Choosing moments to bound the energy of a 14-site piece of the square lattice in the Hubbard model

The sites, with one orbital each, lie on a square grid:

 1   2
 3   4   5   6   7
     8       9  10
    11  12  13  14

The 17 nearest-neighbour bonds are 1–2, 3–4–5–6–7, 9–10, 11–12–13–14, 1–3, 2–4, 4–8, 6–9, 7–10, 8–11, 9–13 and 10–14. The Hamiltonian is H = −t Σ hᵢⱼ + Σ εᵢnᵢ + U Σ nᵢ↑nᵢ↓, where hᵢⱼ = Σσ (c†ᵢσ cⱼσ + h.c.) hops along a bond. Here t = 1 and U = 6, so energies are in units of t. The site energy εᵢ is 1 on site 13, and 0 elsewhere.

E₀ is the lowest energy of this finite lattice model with eight electrons. Which of seven families of constraints raise a lower bound on it most?

Bounds are rounded outwards (lower ones down, upper ones up), and in the table of candidates, shares between 1.5% and 2% are rounded down. Unless stated otherwise, gaps and percentages come from the printed numbers.

The one-electron levels are −2.518, −2.259, −1.549, −1.217, −0.570, −0.454, 0 (twice), 0.521, 0.808, 1.307, 1.802, 2.338 and 2.792, so eight free electrons close a shell below a gap of 0.647, at a total of −15.09. With the interaction, the best determinant found, with Sᶻ = 2, gives E₀ ≤ −9.496, and a matrix-product state of bond dimension 200 gives E₀ ≤ −11.461. Their difference, 1.965, serves as the correlation energy.

A ground state makes the matrix ⟨A†B⟩ positive semidefinite for A, B in any list of operators, and has ⟨A†(Σnᵢ − 8)⟩ = 0, so the least ⟨H⟩ under these conditions is a lower bound. The first list has 1, cᵢσ, nᵢ, nᵢ↑nᵢ↓, cᵢ↑cᵢ↓, the spins Sᵢ and their adjoints. Averaging over spin rotations and the symmetry (2↔3) leaves 578 unknown moments, and the bound is −15.087, which up to rounding is no better than dropping the interaction. No state has the optimal moments found. They make site 6 empty, single and double with probabilities p₀ = 0.210, p₁ = 0.790 and p₂ = 0.000, for which Cauchy–Schwarz limits √(⟨h₅₆⟩² + ⟨h₆₇⟩² + ⟨h₆₉⟩²) to √(8p₁)(√p₀ + √p₂) = 1.15, yet they have √(1.190² + 0.976² + 0.734²) = 1.71.

At site 6 the equations of motion are
  [c₆↑, H] = −c₅↑ − c₇↑ − c₉↑ + 6n₆↓c₆↑,
  [n₆↓c₆↑, H] = 6n₆↓c₆↑ − (n₆↓c₅↑ − S⁻₆c₅↓ + c†₅↓c₆↑c₆↓) − (n₆↓c₇↑ − S⁻₆c₇↓ + c†₇↓c₆↑c₆↓) − (n₆↓c₉↑ − S⁻₆c₉↓ + c†₉↓c₆↑c₆↓).
They suggest some of these seven candidates, each taken together with adjoints, spin-rotated images and i ↔ j:
- Hubbard operators: nᵢ↓cᵢ↑ on the 14 sites
- bond hops: c†ᵢσ cⱼσ′ on the 17 bonds
- spin-dressed electrons: Sᶻᵢcⱼ↑ + S⁻ᵢcⱼ↓ on the 17 bonds
- pair-dressed holes: c†ⱼ↓cᵢ↑cᵢ↓ on the 17 bonds
- spin-3/2 operators: S⁺ᵢcⱼ↓ on the 17 bonds
- assisted hops: Σσ (nᵢ,−σ − ½)c†ᵢσ cⱼσ on the 17 bonds
- two-site density matrices: ρ ⪰ 0 on the 17 bonds

Each round tries every candidate left. The table gives the share of the remaining gap that it closes, and the best is kept. A row ends when its family is kept, and too large means over 3500 moments. Nothing tried in round 4 reaches 2%, so we stop there. Figures for sets whose bounds aren't printed use unrounded values.

candidate | round 1 | round 2 | round 3 | round 4
Hubbard operators | 62%
bond hops | 45% | 12% | 3% | 1%
spin-dressed electrons | 0% | 61%
pair-dressed holes | 40% | 7% | too large | too large
spin-3/2 operators | 0% | 0% | 4%
assisted hops | 22% | 32% | 3% | too large
two-site density matrices | 12% | 6% | 3% | 1.8%

round | added | moments | largest block | seconds for the kept set | E₀ ≥ | gap/correlation energy
1 | Hubbard operators | 814 | 26 | 0.3 | −12.857 | 71%
2 | spin-dressed electrons | 1890 | 56 | 2.9 | −12.007 | 28%
3 | spin-3/2 operators | 2216 | 56 | 4.3 | −11.985 | 27%

The spin-dressed electrons work together with the Hubbard operators: they raise the bound by under 0.001 in round 1, but by 0.850 in round 2. Once the Hubbard operators are in, the gain from bond hops falls from 1.648 to 0.169. Leaving one family out of the final set multiplies its gap by 6.9 (Hubbard operators), 2.7 (spin-dressed electrons) and 1.04 (spin-3/2 operators).

Here are some uncertified moments of the optima found, beside the symmetry-averaged trial state's. Spin correlations are left out where the energy needn't fix them yet.

moment | round 1 | round 2 | round 3 | trial state
⟨n₁⟩ | 0.607 | 0.595 | 0.599 | 0.580
⟨n₂⟩ | 0.435 | 0.521 | 0.526 | 0.545
⟨n₄⟩ | 0.663 | 0.626 | 0.626 | 0.604
⟨n₅⟩ | 0.575 | 0.603 | 0.600 | 0.623
⟨n₆⟩ | 0.659 | 0.618 | 0.618 | 0.628
⟨n₁↑n₁↓⟩ | 0.007 | 0.016 | 0.017 | 0.021
⟨n₂↑n₂↓⟩ | 0.005 | 0.010 | 0.010 | 0.012
⟨n₄↑n₄↓⟩ | 0.019 | 0.031 | 0.032 | 0.034
⟨n₅↑n₅↓⟩ | 0.006 | 0.010 | 0.010 | 0.015
⟨n₆↑n₆↓⟩ | 0.010 | 0.025 | 0.025 | 0.032
⟨h₁₂⟩ | 0.940 | 0.930 | 0.927 | 0.939
⟨h₂₄⟩ | 0.692 | 0.747 | 0.750 | 0.734
⟨h₄₅⟩ | 0.807 | 0.745 | 0.744 | 0.709
⟨h₄₈⟩ | 0.800 | 0.734 | 0.734 | 0.683
⟨h₅₆⟩ | 0.893 | 0.868 | 0.869 | 0.878
⟨S₁·S₂⟩ | – | −0.118 | −0.115 | −0.135
⟨S₂·S₄⟩ | – | −0.091 | −0.089 | −0.072
⟨S₄·S₅⟩ | – | −0.081 | −0.080 | −0.072
⟨S₄·S₈⟩ | – | −0.088 | −0.085 | −0.069

The mean occupations per one-electron orbital, each rounded on its own, are:

level | round 1 | round 2 | round 3 | trial state
−2.518 | 1.843 | 1.861 | 1.859 | 1.816
−2.259 | 1.794 | 1.819 | 1.817 | 1.801
−1.549 | 1.581 | 1.665 | 1.658 | 1.721
−1.217 | 1.378 | 1.495 | 1.490 | 1.680
−0.570 | 0.761 | 0.374 | 0.381 | 0.170
−0.454 | 0.621 | 0.318 | 0.321 | 0.193
0.000 | 0.008 | 0.097 | 0.105 | 0.118
0.521 | 0.001 | 0.082 | 0.079 | 0.101
0.808 | 0.002 | 0.064 | 0.061 | 0.073
1.307 | 0.001 | 0.053 | 0.049 | 0.076
1.802 | 0.001 | 0.035 | 0.034 | 0.062
2.338 | 0.002 | 0.025 | 0.026 | 0.043
2.792 | 0.0004 | 0.013 | 0.014 | 0.029

With the multipliers checked in interval arithmetic, the families kept give −11.985 ≤ E₀ ≤ −11.461. For other values of U, here is the bracket with the first list and Hubbard operators, and the share of it that one more family closes. Families that would need 1800 moments or more in the original model are left out.

U | −8 | −2 | 1 | 2 | 4 | 8 | 16
E₀ ≤ | −35.974 | −18.207 | −14.030 | −13.220 | −12.125 | −11.034 | −10.251
E₀ ≥ | −37.019 | −18.705 | −14.181 | −13.682 | −13.149 | −12.678 | −12.351
bond hops | 0.3% | 0.3% | 1% | 7% | 11% | 13% | 12%
spin-3/2 operators | 0% | 0% | 0% | 0% | 0% | 0% | 0%
two-site density matrices | 7% | 4% | 3% | 5% | 6% | 6% | 6%